Two-orbital bosons with pair exchange on the lattice of corner-sharing octahedra at filling 1

Each site of the infinite lattice of corner-sharing octahedra (the anion sites of a cubic perovskite) holds any number of bosons a and b, with n = n_a + n_b. A site has 8 neighbours.
H = −Σ_⟨ij⟩ K_ij + Σ u_i, with K_ij = a_i†a_j + b_i†b_j + h.c. and u = 75n(n − 1) − 25(a†² + b†²)(a² + b²).
Bound e, the lowest energy per site at mean density ⟨n⟩ = 1.

Bounds and percentage ranges are rounded outwards (lower ends down, upper ends up). Gaps and other percentages come from the printed numbers.

Anderson's bound writes H as a sum of overlapping cluster Hamiltonians h, each at least its lowest level. A chemical potential handles the density: replacing u by v = u − 3.4n shifts e by −3.4. Each h conserves N = Σ n, so small N can be diagonalized (levels at or near the minimum are rounded down, to certified floors). For the tail of large N, h is bounded by a sum of one-site floors, since ±K_ij ≤ n_i + n_j, and (a†² + b†²)(a² + b²) ≤ n² gives u ≥ −75n + 50n².
A bond has h = −K₁₂ + (1/8)(v₁ + v₂). On |b, b⟩, |a, b⟩, |a, a⟩, |b², 0⟩, |ab, 0⟩, |a², 0⟩ (symmetrized) it is [−0.85, 0, 0, −2, 0, 0; 0, −0.85, 0, 0, −2, 0; 0, 0, −0.85, 0, 0, −2; −2, 0, 0, 11.65, 0, −25/4; 0, −2, 0, 0, 17.9, 0; 0, 0, −2, −25/4, 0, 11.65]. For N = 0…2 the lowest levels are 0, −1.425, −1.4353. For whole n the floor is 6.25n² − 10.8n ≥ 8n − 12.6 on each end, so h ≥ 8N − 25.2, which is at least −1.2 from N = 3 on. So e ≥ 3.4 + 4 × (−1.4353) ≥ −2.342.

Trial states bound e from above. The best Gutzwiller product of one-site states that was found has n = 1. On-site energy 0 and hopping 0 give e ≤ 0.000. Products of clusters of 2 sites, holding 1/8 of the bonds, give −0.039. Those of 3 sites, holding 1/4 of the bonds, give −0.065. A pair gas starts from n = 1 everywhere, each site in its lowest state, with energy 0. Exciting a bond to the normalized first-order correction to its two sites costs Δ = 60, with matrix element τ = 0.8√5. Let ψ be the square root of a distribution that excites disjoint bonds with weight y² each, y = 0.029. As ψ ≥ 0 and no off-diagonal element of H is positive, other hops can be dropped, and a bond that is excited with probability w adds at most w(Δ − 2τ/y). The monomer–dimer recursion gives w ≥ 0.0008305. With 4 bonds per site that adds at most −0.210, so e ≤ −0.210.

In the table, a cluster's bonds first have equal weights within a class, each with its share of its ends. Then each u, n and bond gets its own weight. The chemical potential is optimized for every entry. Sectors up to the listed N are certified one by one, on symmetric states, which hold the lowest level by Perron–Frobenius. Gaps from the reweighted bounds to −0.210 are relative to T = 0.410, the size of the retained hopping energy in the pair gas.
clusters | sites | N ≤ | states in the largest sector | e ≥ (equal) | e ≥ (reweighted) | gap | seconds
bonds | 2 | 18 | 670 | −2.341 | −2.341 | 520% | 0.2
pairs of adjacent bonds | 3 | 6 | 246 | −1.366 | −1.233 | 250% | 0.2
triangles | 3 | 6 | 93 | −1.146 | −1.146 | 228% | 0.05
two triangles on one bond | 4 | 8 | 1859 | −0.916 | −0.867 | 160% | 0.4

Once averaged over the lattice's symmetries, a state has the same ⟨n⟩, ⟨u⟩ and ⟨K⟩ throughout each class, and reweighting exploits that. The optimum of the equally weighted two triangles on one bond has these uncertified averages:
part | averages | its best share of the class's u or K
α: 2 sites of degree 3 | ⟨n⟩ = 1.00, ⟨u⟩ = 1.13 | 0.84
β: 2 sites of degree 2 | ⟨n⟩ = 1.00, ⟨u⟩ = 0.91 | 0.16
1 bond α–α | ⟨K⟩ = 0.45 | 0.31
4 bonds α–β | ⟨K⟩ = 0.50 | 0.69
After reweighting, ⟨u⟩ = 1.02 on sites and ⟨K⟩ = 0.47 on bonds. Leaving the weights of n, of u or of the bonds unoptimized gives −0.892, −0.912 or −0.898. With all weights free, also making equivalent sites agree on every P(n) up to n = 4 gives −0.851. At the reweighted optimum (−0.867) the 4-site cluster has N = 4. Thus −0.851 ≤ e ≤ −0.210, and the Gutzwiller bound is too high by 51% to 208% of T.

With the hopping scaled by s, using reweighted two triangles on one bond:
s | e ≥ | Gutzwiller e ≤
1/4 | −0.047 | 0.000
1/2 | −0.197 | 0.000
3/4 | −0.465 | 0.000
5/4 | −1.413 | 0.000
3/2 | −2.107 | −0.021
2 | −3.917 | −0.875
As e is concave in s, the true hopping energy at s = 1 is at least (−3.917 + 0.21)/1 = −3.707 and at most (−0.21 + 0.047)/0.75 < −0.217.